The ground-state spin of spins 5/2 on a hexagonal bipyramid

All 8 sites have spin s = 5/2. H = Σ J Sᵢ·Sⱼ over 18 bonds:
J = 3 on 1–7, 1–8, 2–7, 2–8, 3–7, 3–8, 4–7, 4–8, 5–7, 5–8, 6–7, 6–8
J = 1 on 1–2, 1–6, 2–3, 3–4, 4–5, 5–6
Without diagonalizing, which total spin from 0 to 20 has the least energy E(S)? M is the total Sᶻ.

Bounds are rounded outwards (lower ones down, upper ones up). Differences and the percentage come from the printed bounds.

Lieb–Mattis fails on the loop 1–2–7–1, with its 3 antiferromagnetic bonds. A best collinear state turns 7, 8 down and frustrates 1–2, 1–6, 2–3, 3–4, 4–5, 5–6, for an energy −262.5 + 2×37.5 = −187.5 and |M| = 10.

S(A) sums the spins on the sites A, and a ⊗ b → c gives the sizes of two spins and of their sum. In a coupled state Sᵢ acts as gᵢS(A) (projection theorem), with g = 1 at first. Joining A to B adds the energy K times the product S(A)·S(B), where K = Σ J gᵢgⱼ over the bonds between them:
  Align S(1…6) to 15: g = 1/6, inner bonds 6×1×6.25 = 37.5.
  Align S(7,8) to 5: g = 1/2.
  S(1…6) with S(7,8), 15 ⊗ 5 → 10: product (110 − 240 − 30)/2 = −80, K = 12×3×(1/6)×(1/2) = 3, energy −240.
So min E ≤ 37.5 − 240 = −202.5, with S = 10. DMRG finds nothing lower, which leaves E(10) ≤ −202.5. Any sector with a lower bound above that is out.

Split H − (881/27)M into solvable pieces and their symmetry images, whose minima add up to a lower bound. M′ is a piece's own M:
  (7/27) S₁·S₂ − (35/27)M′ is least at 5/2 ⊗ 5/2 → 4: (7/27)×(5/4) − (35/27)×4 = −175/36; likewise S₁·S₆, S₂·S₃, S₃·S₄, S₄·S₅ and S₅·S₆
  (5/27) S(1,2,7)² − (35/27)M′ is least at spin 5/2: (5/27)×(35/4) − (35/27)×(5/2) = −175/108 [12 images]
  (61/27) S(7,8)·S(1…6) − (671/27)M′ is least at 5 ⊗ 15 → 10: (61/27)×(−80) − (671/27)×10 = −11590/27
Bonds in several pieces get their full J: 2×10/27 + 7/27 = 1 on 1–2; 61/27 + 2×10/27 = 3 on 1–7 (and bonds equivalent by symmetry). The pieces' fields total 671/27 + 6×35/27 = 881/27 on every site. Subtract the squares' s(s+1) terms, 175/3. The sum is −6×175/36 − 12×175/108 − 11590/27 − 175/3 = −28955/54, so at M = S, E(S) ≥ −28955/54 + (881/27)S. That reaches −202.5 at S ≈ 10.23, and excludes S ≥ 11.

A moment bound minimizes ⟨H⟩ requiring only ⟨O†O⟩ ≥ 0 for spin polynomials O of a given degree (at degree 3, scalars and vectors on connected sites), and that S² acts as S(S+1) in the moments used. Optimality adds two facts about a sector's lowest state: ⟨[H, Sᵢ·Sⱼ×Sₖ]⟩ = 0, and ⟨[O, [H, O]]⟩ ≥ 0 for O = Σ c Sᵢ·Sⱼ. Certified bounds on E(S) (costs are for S = 10), with a dash where one wasn't run:
S | multiplets | degree 1 (5 moments, <0.1 s) ≥ | degree 2 (44, <0.1 s) ≥ | + optimality (44, 0.1 s) ≥ | + degree 3 (248, 1 s) ≥ | trial ≤
0 | 2666 | −145.84 | – | – | – | –
1 | 7700 | −164.69 | – | – | – | –
2 | 11,900 | −177.65 | – | – | – | –
3 | 14,875 | −189.66 | – | – | – | –
4 | 16,429 | −200.91 | −163.42 | – | – | –
5 | 16,576 | −211.45 | −171.62 | – | – | –
6 | 15,520 | −221.30 | −179.15 | – | – | –
7 | 13,600 | −230.47 | −186.00 | – | – | –
8 | 11,200 | −238.97 | −192.17 | – | – | –
9 | 8680 | −246.80 | −197.68 | −197.66 | −197.51 | −197.49
10 | 6328 | −253.95 | −202.51 | −202.51 | −202.51 | −202.50
11 | 4333 | −260.44 | −169.51 | −169.51 | −169.51 | −169.49
The spins not listed are already excluded.

Degree 1 removes S = 0 to 4; degree 2 removes S = 5 to 9. E(10) is enclosed to 0.01 (0.0049% of 202.5). So the ground state has S = 10, as the collinear state suggests. The lowest level of another spin lies between −197.51 + 202.5 = 4.99 and −197.49 + 202.51 = 5.02 higher.

Uncertified mean ⟨Sᶻᵢ⟩ at M = S = 10 in the last relaxation (trial state in brackets): 2.42 (2.42) on {1…6}, −2.27 (−2.27) on {7,8}. Over all sites they add up to M, apart from rounding.